Weighted cluster bounds for the extended Hubbard model on the dimerized chain at n = 1

Spin-½ electrons move on an infinite one-dimensional lattice with sites A and B in each cell. Each cell's bonds, with the far end's cell offset in brackets, are of two types:
  α (strong): A–B, with t = 1, V = 0.5
  β (weak): B–A(1), with t = 0.7, V = 0.35
Each site has two bonds.

  H = Σ_bonds [−t T_ij + V q_i q_j] + Σ_sites (U/2) q_i²,

with T_ij = Σ_σ (c†_iσ c_jσ + h.c.) and q_i = n_i − 1. Here U = 16. There is n = 1 electron per site, and e is the ground-state energy per site. How well do clusters of 2 to 8 sites bound e from below?

Bounds are rounded outwards (lower ones down, upper ones up), and levels are rounded down unless marked “about”. Unless stated otherwise, gaps and percentages come from the printed numbers.

Single bonds. Sharing each site's terms equally among its bonds writes H as a sum of two-site operators h.
  α, 1 per cell: h = −T_12 + 0.5 q_1 q_2 + 4(q_1² + q_2²). Its covalent and even ionic singlets form [[0, −2], [−2, 7.5]]. With N = 0 to 4 electrons the lowest levels are 8.5, 3, −0.5, 3 and 8.5.
  β, 1 per cell: h = −0.7 T_12 + 0.35 q_1 q_2 + 4(q_1² + q_2²). Its covalent and even ionic singlets form [[0, −1.4], [−1.4, 7.65]]. The levels are 8.35, 3.3, −0.2482, 3.3 and 8.35.
The minima add, so e ≥ [−0.5 − 0.2482]/2 = −0.3741.

Upper bounds come from trial states. Uncorrelated sites, filled at random so as to minimize just the on-site terms, have energy 0. A Hartree–Fock state (local spins up to 0.49, hardly any net spin) gives e ≤ −0.095559. Matrix-product states of bond dimension 16 and 40 give e ≤ −0.145788 and −0.145789. A gap is the distance from a lower bound to −0.145789, relative to the energy 0.145789 gained over the uncorrelated sites.

Anderson's clusters. Averaging a ground state over the lattice's symmetries keeps its energy and gives equivalent terms equal means. All sites are equivalent. So if a cluster operator h has the same total coefficient, for each type of term, as one cell of H, then 2e = ⟨h⟩, which is at least the lowest level λ of h over all sectors of particle number and Sᶻ. Particle–hole symmetry makes a chemical potential unnecessary. A cluster's means refer to the lowest state of h, or to a mixture if there are several. The table gives the lower bound on e when each total is shared equally, and when the shares are optimized. Sites are named by position, so B1 is site B of cell 1.
row | sites | bonds | largest sector | equal weights | optimized | gap | seconds
(a) | A0 B0 A1 | 1α 1β | 9 | −0.223535 | −0.158652 | 8.8% | <0.1
(b) | A0 B0 A1 B1 | 2α 1β | 36 | −0.188156 | −0.151452 | 3.9% | <0.1
(c) | A0 B0 A1 B1 A2 | 2α 2β | 100 | −0.184637 | −0.146598 | 0.55% | <0.1
(d) | A0 B0 A1 B1 A2 B2 | 3α 2β | 400 | −0.163111 | −0.146513 | 0.50% | 0.3
(e) | A0 B0 A1 B1 A2 B2 A3 | 3α 3β | 1225 | −0.171630 | −0.145948 | 0.11% | 2
(f) | A0 B0 A1 B1 A2 B2 A3 B3 | 4α 3β | 4900 | −0.156335 | −0.145947 | 0.11% | 9
With equal weights (e) loses to some smaller cluster. Optimized, (b) with 4 sites beats every equal-weight row.

Number the sites as listed, from 1. Row (a) has bonds α 12, β 23. Its optimized weights round to
  h = −T_12 − 0.7 T_23 + 1.81 q_1² + 14.21 q_2² − 0.02 q_3² + 0.5 q_1 q_2 + 0.35 q_2 q_3.
With 0, 1, 2, … electrons the lowest levels are about 16.85, 1.68, −0.317, −0.317, −0.317, 1.68, 16.85. The proved minimum gives e ≥ −0.317309/2 ≥ −0.158655. A separate certificate, not shown, has less rounded coefficients, and its own minimum over all particle numbers gives −0.158652.

Row (b) has bonds α 12 34, β 23. Its optimized weights round to
  h = −(T_12 + T_34)/2 − 0.7 T_23 + 0.28(q_1² + q_4²)/2 + 15.72(q_2² + q_3²)/2 + 0.5(q_1 q_2 + q_3 q_4)/2 + 0.35 q_2 q_3.
The levels are about 16.85, 7.66, 0.09, −0.10, −0.303, −0.10, 0.09, 7.66, 16.85. The proved minimum gives e ≥ −0.302903/2 ≥ −0.151452.

Row (c) has bonds α 12 34, β 23 45. Its optimized weights round to
  h = −0.17 T_12 − 0.83 T_34 − 0.39 T_23 − 0.31 T_45 + 2.09 q_2² + 7.42 q_3² + 6.49 q_4² − 0.58 q_1 q_2 + 1.08 q_3 q_4 + 0.68 q_2 q_3 − 0.33 q_4 q_5.
The levels are about 16.85, 7.34, 1.26, −0.262, −0.290, −0.293, −0.290, −0.262, 1.26, 7.34, 16.85. The proved minimum gives e ≥ −0.293247/2 ≥ −0.146624. A separate certificate with less rounded coefficients gives −0.146598.

Row (e) has bonds α 12 34 56, β 23 45 67. In its certificate, h is the sum over rows of the coefficient times the average of the operators.
operators | equal share | mean at equal shares (uncertified) | optimized coefficient, rounded
T_ij on α bonds, total −1:
  T_12 | 1/3 | 0.57 | −0.028
  T_34 | 1/3 | 0.56 | −0.498
  T_56 | 1/3 | 0.53 | −0.474
T_ij on β bonds, total −0.7:
  T_23 | 1/3 | 0.15 | −0.18
  T_45 | 1/3 | 0.15 | −0.359
  T_67 | 1/3 | 0.21 | −0.161
q_i², total 16:
  q_1² | 1/7 | 0.02 | −0.003
  q_2² | 1/7 | 0.02 | 0.306
  q_3² | 1/7 | 0.02 | 3.422
  q_4² | 1/7 | 0.02 | 4.526
  q_5² | 1/7 | 0.02 | 4.507
  q_6² | 1/7 | 0.02 | 3.243
  q_7² | 1/7 | 0.01 | −0.001
q_i q_j on α bonds, total 0.5:
  q_1 q_2 | 1/3 | −0.02 | −0.129
  q_3 q_4 | 1/3 | −0.02 | 0.228
  q_5 q_6 | 1/3 | −0.02 | 0.401
q_i q_j on β bonds, total 0.35:
  q_2 q_3 | 1/3 | −0.004 | −0.266
  q_4 q_5 | 1/3 | −0.004 | 0.96
  q_6 q_7 | 1/3 | −0.01 | −0.344
The levels are about 16.85, 10.61, 5.87, 2.77, −0.11, −0.291, −0.292, −0.292, −0.292, −0.291, −0.11, 2.77, 5.87, 10.61, 16.85. The proved minimum gives e ≥ −0.292286/2 = −0.146143. A separate certificate with less rounded coefficients gives −0.145948. Equal weights let ⟨T_67⟩ exceed ⟨T_45⟩ by 0.06, and the optimum brings both to about 0.13.

Reweighting (e) gains 0.025682, or 99.4% of its gap at equal weights. By the unrounded bounds of separate runs, reweighting only q_i² gives 83% of that gain, only T_ij gives 2% and only q_i q_j gives 1%. Reweighting all but q_i² gives 4%, all but T_ij gives 95% and all but q_i q_j gives over 99%.

Result: −0.145947 ≤ e ≤ −0.145789, a gap of 0.11%. The lower bound comes from row (f), by a separate certificate that is not shown. The best mean-field energy found, −0.095559, is too high by 0.050230 to 0.050388.